Frustrating spins 7/2 on a tetrahedron with a dangling site

All 5 sites have spin s = 7/2. H = Σ J Sᵢ·Sⱼ over 7 bonds:
J = 4 on 4–5
J = 3 on 1–3, 1–4, 2–3, 2–4
J = x on 1–2, 3–4
As x rises from 0, bound the first point x* at which the ground state's total spin changes.

Bounds are rounded outwards (lower ones down, upper ones up), and the intercepts and slopes of the states' lines are rounded up. Percentages come from the printed bounds.

Write H = A + xB. For x ≤ 0, Lieb–Mattis applies to the sublattices {1,2,5} and {3,4}, of spins 3×7/2 = 21/2 and 2×7/2 = 7, so S = 7/2. Let E be the lowest energy with S = 7/2, and F that of the other 17 sectors. Certified diagonalization (0.1 s) gives, at x = 0:
S | multiplets | energy ≥ | slope ⟨B⟩ ≤
1/2 | 80 | −173.982 | 23.289
3/2 | 154 | −188.247 | 23.568
5/2 | 216 | −202.514 | 23.867
7/2 | 260 | −216.768 | 24.179
9/2 | 280 | −206.598 | 23.600
11/2 | 280 | −193.858 | 22.995
13/2 | 264 | −178.416 | 22.400
The 11 sectors left out have energy ≥ −160.152.

Split B into solvable pieces:
  S₁·S₂ ≥ −(7/2)×(7/2 + 1) = −15.75
  S₃·S₄ ≥ −(7/2)×(7/2 + 1) = −15.75
So B ≥ −15.75 − 15.75 = −31.5. By Weyl, F ≥ −206.598 − 31.5x while E's state at x = 0 gives E ≤ −216.767 + 24.179x, so x* ≥ 10.169/55.679 ≥ 0.182.

E and F are concave, so they lie above their chords and below their states' lines ⟨A⟩ + x⟨B⟩. The spin holds while one of E's lines is under F's chords, and has changed once one of F's lines is under E's chords. A coarse scan first finds the spin changed at x = 3, so start there.
x = 3: E ≥ −145.395 with line −57.082 − 29.437x, and F ≥ −145.663 (S = 5/2) with line −63.045 − 27.539x.
  −216.767 + 24.179x minus F's chord is −10.169 at 0 and 1.433 at 3, so x* ≥ 3×10.169/11.602 ≥ 2.62.
  −63.045 − 27.539x minus E's chord is 153.723 at 0 and −0.267 at 3, so x* ≤ 3×153.723/153.99 ≤ 3.00.
x = 2.8: E ≥ −150 with line −214.792 + 23.141x, and F ≥ −148.749 (S = 5/2) with line −192.523 + 15.635x.
  [0, 2.8] is safe: at worst, at 2.8, −149.997 < −148.749.
  −214.792 + 23.141x minus F's chord is −1.2482 at 2.8 and 0.294 at 3, so x* ≥ 2.8 + 0.2×1.2482/1.5422 ≥ 2.9618.
  −192.523 + 15.635x minus E's chord is 1.255 at 2.8 and −0.223 at 3, so x* ≤ 2.8 + 0.2×1.255/1.478 ≤ 2.9699.

So 2.9618 ≤ x* ≤ 2.9699. The width is 0.27% of the lower end, and Weyl's bound reached 6.1% of that end. To first order in x, S = 9/2 would cross at (−206.598 + 216.768)/(24.179 − 23.6) ≈ 17.6. Classical spins start to cant near 3.00. Further diagonalization finds a ground state with S = 5/2 at x = 2.98 and 3; S = 7/2 at x = 4.5, 6, 9, 15 and 30.